A ring of 26 squares around 1/6 of a flux quantum

A B C D E F G ·
H I J ○ ○ K L M
N O P ○ ○ Q R S
T U V W X Y Z ·

A flux f = 1/6 threads the hole ○, and the lettered unit squares are field-free, with Neumann walls. Bound the lowest eigenvalue λ₁ of the continuum magnetic Laplacian.

Bounds, including those on the difference between two levels, are rounded outwards (lower ones down, upper ones up). Gaps and that difference come from the printed bounds.

For an upper bound, let ψ have constant modulus, and let its phase change only across the strips from the hole to the outside: D, E, W and X of length 1; HIJ, KLM, NOP and QRS of length 3. They add like resistors, to Σ1/length = 16/3, so λ₁ ≤ (π/3)²/(26×16/3) ≤ 0.00791.

From below, split ψ into its means on the squares and a remainder, which costs at least π². That gives 1/λ₁ ≤ 1/a + 1/π², where a is the lowest level of the squares' graph Laplacian, with the phase π/3 on VW. Less 0.00441, that matrix has these Gaussian pivots:

square | neighbours | diagonal | pivot
A | B H | 1.99559 | 1.996
B | A C I | 2.99559 | 2.494
C | B D J | 2.99559 | 2.595
D | C E | 1.99559 | 1.610
E | D F | 1.99559 | 1.375
F | E G K | 2.99559 | 2.268
G | F L | 1.99559 | 1.555
H | A I N | 2.99559 | 2.372
I | B H J O | 3.99559 | 2.856
J | C I P | 2.99559 | 1.888
K | F L Q | 2.99559 | 2.421
L | G K M R | 3.99559 | 2.665
M | L S | 1.99559 | 1.620
N | H O T | 2.99559 | 2.435
O | I N P U | 3.99559 | 2.896
P | J O V | 2.99559 | 1.855
Q | K R Y | 2.99559 | 2.449
R | L Q S Z | 3.99559 | 2.896
S | M R | 1.99559 | 0.792
T | N U | 1.99559 | 1.445
U | O T V | 2.99559 | 1.454
V | P U W | 2.99559 | 1.115
W | V X | 1.99559 | 1.098
X | W Y | 1.99559 | 1.085
Y | Q X Z | 2.99559 | 1.394
Z | R Y | 1.99559 | 0.00024

All 26 are positive, so a > 0.00441 and λ₁ ≥ 0.00440. On Crouzeix–Raviart triangles of diameter h:

h | edges | Liu's bound | linear Ritz | gap/Ritz | time
1 | 172 | 0.00467 | 0.00542 | 14% | 20 ms
1/2 | 656 | 0.00487 | 0.00518 | 6.0% | 60 ms
1/4 | 2560 | 0.00495 | 0.00508 | 2.6% | 0.1 s
1/8 | 10112 | 0.004992 | 0.005040 | 0.95% | 0.5 s

Given Liu's bound on a higher level, Lehmann–Goerisch with quartic elements encloses two.

f | graph bound | given | λ₁ | λ₂ | strips' bound
1/16 | 0.000624 | λ₃ ≥ 0.416 | 0.0007106 to 0.0007107 | 0.1006 to 0.1007 | 3π²/26624 ≤ 0.00112
1/8 | 0.00248 | λ₃ ≥ 0.423 | 0.002832 to 0.002833 | 0.09637 to 0.09639 | 3π²/6656 ≤ 0.00445
1/6 | 0.00440 | λ₃ ≥ 0.43 | 0.005016 to 0.005017 | 0.09223 to 0.09224 | π²/1248 ≤ 0.00791
1/4 | 0.00982 | λ₃ ≥ 0.45 | 0.01115 to 0.01116 | 0.08156 to 0.08158 | 3π²/1664 ≤ 0.0178
3/8 | 0.0214 | λ₃ ≥ 0.488 | 0.02437 to 0.02438 | 0.06236 to 0.06237 | 27π²/6656 ≤ 0.0401
7/16 | 0.0284 | λ₃ ≥ 0.51 | 0.03231 to 0.03232 | 0.05267 to 0.05268 | 147π²/26624 ≤ 0.0545
1/2 | 0.0336 | λ₃ ≥ 0.53 | 0.03837 to 0.03839 | 0.04601 to 0.04602 | 3π²/416 ≤ 0.0712

At f = 1/2 they avoid crossing by 0.00762 to 0.00765, and the lower quartic state has these probabilities, in percent and uncertified:

 8.1  7.5  6.0  3.7  1.5  0.4  0.1    ·
 8.2  7.6  6.8    ○    ○  0.1 <0.1 <0.1
 8.2  7.6  6.8    ○    ○  0.1 <0.1 <0.1
 8.1  7.5  6.0  3.7  1.5  0.4  0.1    ·